Barta bounds for the 2pπ level of NeN¹⁶⁺ at R = 0.4

An electron in ℝ³ has H = −½Δ − 10/r_A − 7/r_B in atomic units, with A and B fixed 0.4 apart. With ξ = (r_A+r_B)/0.4 and η = (r_B−r_A)/0.4, 2pπ is ρe^(iφ)f(ξ)g(η), in cylindrical ρ and φ, where f has no node and g has no node. We enclose its energy E without any integral.

Bounds are rounded outwards (lower ones down, upper ones up). Gaps come from the printed bounds.

The atomic ψ = ρe^(iφ)exp(−5r_A) has Hψ/ψ = −25/2 − 7/r_B, which has no floor. With both cusps, ρe^(iφ)exp(−5r_A − (7/2)r_B) has Hψ/ψ = −149/8 − (35/2)cos θ, where AB subtends θ at the electron, so −289/8 ≤ E ≤ −9/8.

For E = −(25/2)p², 2r_Ar_B(H−E) acts on fg as the sum of
X = −(ξ²−1)∂² − 4ξ∂ + p²(ξ²−1) − 6.8ξ and Y = −(1−η²)∂² + 4η∂ + p²(1−η²) − 1.2η.
X's lowest eigenvalue α and Y's lowest β grow with p and cancel at 2pπ, so α + β ≥ 0 at some p proves E ≥ −(25/2)p². By Barta's inequality they lie within the ranges of Xf/f and Yg/g for positive trial functions.

From below, take p = 1.48, t = (ξ−1)/(ξ+1) in [0,1), and f = (ξ+1)^(0.3) e^(−1.48ξ)h(t). Then Xf/f has the term (2.96×2.3 − 6.8)ξ ≥ 0.008, and the rest is −1.488 − 0.39t − [t(1−t)²h″ + (2 − 7.32t − 0.6t²)h′]/h. Put h = exp(∫v dt) with v = 0.05. That makes the rest
−1.588 − 0.0265t + 0.035t² − 0.0025t³,
whose turning and end values are −1.5880 at t = 0, −1.5932 at 0.40 and −1.5820 at 1. Adding the ξ term's 0.008, α ≥ −1.586.
Put g = exp(∫v dη) with v = 0.34 + 0.44η. Then Yg/g = 2.1904 − 1.2η − 2.1904η² − (1−η²)(0.5556 + 0.2992η + 0.1936η²) + 4η(0.34 + 0.44η)
= 1.6348 − 0.1392η − 0.0684η² + 0.2992η³ + 0.1936η⁴,
whose turning and end values are 1.6000 at η = −1, 1.6654 at −0.38, 1.5923 at 0.40 and 1.9200 at 1. So β ≥ 1.592, α + β ≥ 0.006, and E ≥ −(25/2)(1.48)² ≥ −27.38. Here and below, coefficients are shown rounded, but each step and value uses the exact ones.

From above, take p = 1.465, and f = (ξ+1)^(0.32) e^(−1.465ξ)h(t). Then Xf/f has the term (2.93×2.32 − 6.8)ξ ≤ −0.0024, and the rest is −1.5776 − 0.4224t − [t(1−t)²h″ + (2 − 7.22t − 0.64t²)h′]/h. Put h = exp(∫v dt) with v = 0.05. That makes the rest
−1.6776 − 0.0639t + 0.037t² − 0.0025t³,
whose turning and end values are −1.6776 at t = 0, −1.7071 at 0.96 and −1.7070 at 1. Adding the ξ term's −0.0024, α ≤ −1.680.
Put g = exp(∫v dη) with v = 0.35 + 0.36η. Then Yg/g = 2.1462 − 1.2η − 2.1462η² − (1−η²)(0.4825 + 0.252η + 0.1296η²) + 4η(0.35 + 0.36η)
= 1.6637 − 0.052η − 0.3533η² + 0.252η³ + 0.1296η⁴,
whose turning and end values are 1.2400 at η = −1, 1.6656 at −0.07, 1.5717 at 0.70 and 1.6400 at 1. So β ≤ 1.666, α + β ≤ −0.014, and E ≤ −(25/2)(1.465)² ≤ −26.82.

At p = 1.48, α's floor −1.586 becomes −1.87 without the coefficient 0.05. At p = 1.48, β's floor 1.592 becomes 0.56 without the coefficient 0.34 and −0.16 without the coefficient 0.44. Without (ξ+1)^(0.3), Xf/f would fall like −0.88ξ and give no bound.

Tuning p and the polynomials in the two exponents, of the listed degrees in t and η, gives these bounds on E. It starts from a fit to the finite-difference results below. The slack is how far the floors lie under α and β at the true p.
degrees | lower | upper | gap/(−E) | slack under α, β | time
0, 0 | −45.0 | −24.1 | 77% | 0.3, 3 | 2 ms
0, 1 | −36.2 | −25.3 | 40% | 0.3, 2 | 30 ms
1, 2 | −27.33 | −26.92 | 1.5% | 0.0006, 0.05 | 50 ms
1, 3 | −27.180 | −27.082 | 0.36% | 0.0006, 0.006 | 60 ms
2, 4 | −27.163 | −27.147 | 0.059% | 2×10⁻⁵, 0.002 | 50 ms
3, 6 | −27.15515 | −27.15465 | 0.0018% | <10⁻⁶, 7×10⁻⁵ | 70 ms
4, 8 | −27.154899 | −27.154883 | 5.9×10⁻⁵% | <10⁻⁶, 2×10⁻⁶ | 90 ms

Finite differences, uncertified, give E ≈ −27.1549 and α = −β ≈ −1.625. At degree 2, the best Yg/g touches its floor at −1.00 (weight 0.14) and 0.37 (weight 0.86), the weights being the Lagrange multipliers of the search for the highest floor. As a distribution these have ⟨η⟩ = 0.18 and ⟨η²⟩ = 0.26, against the true 0.15 and 0.23.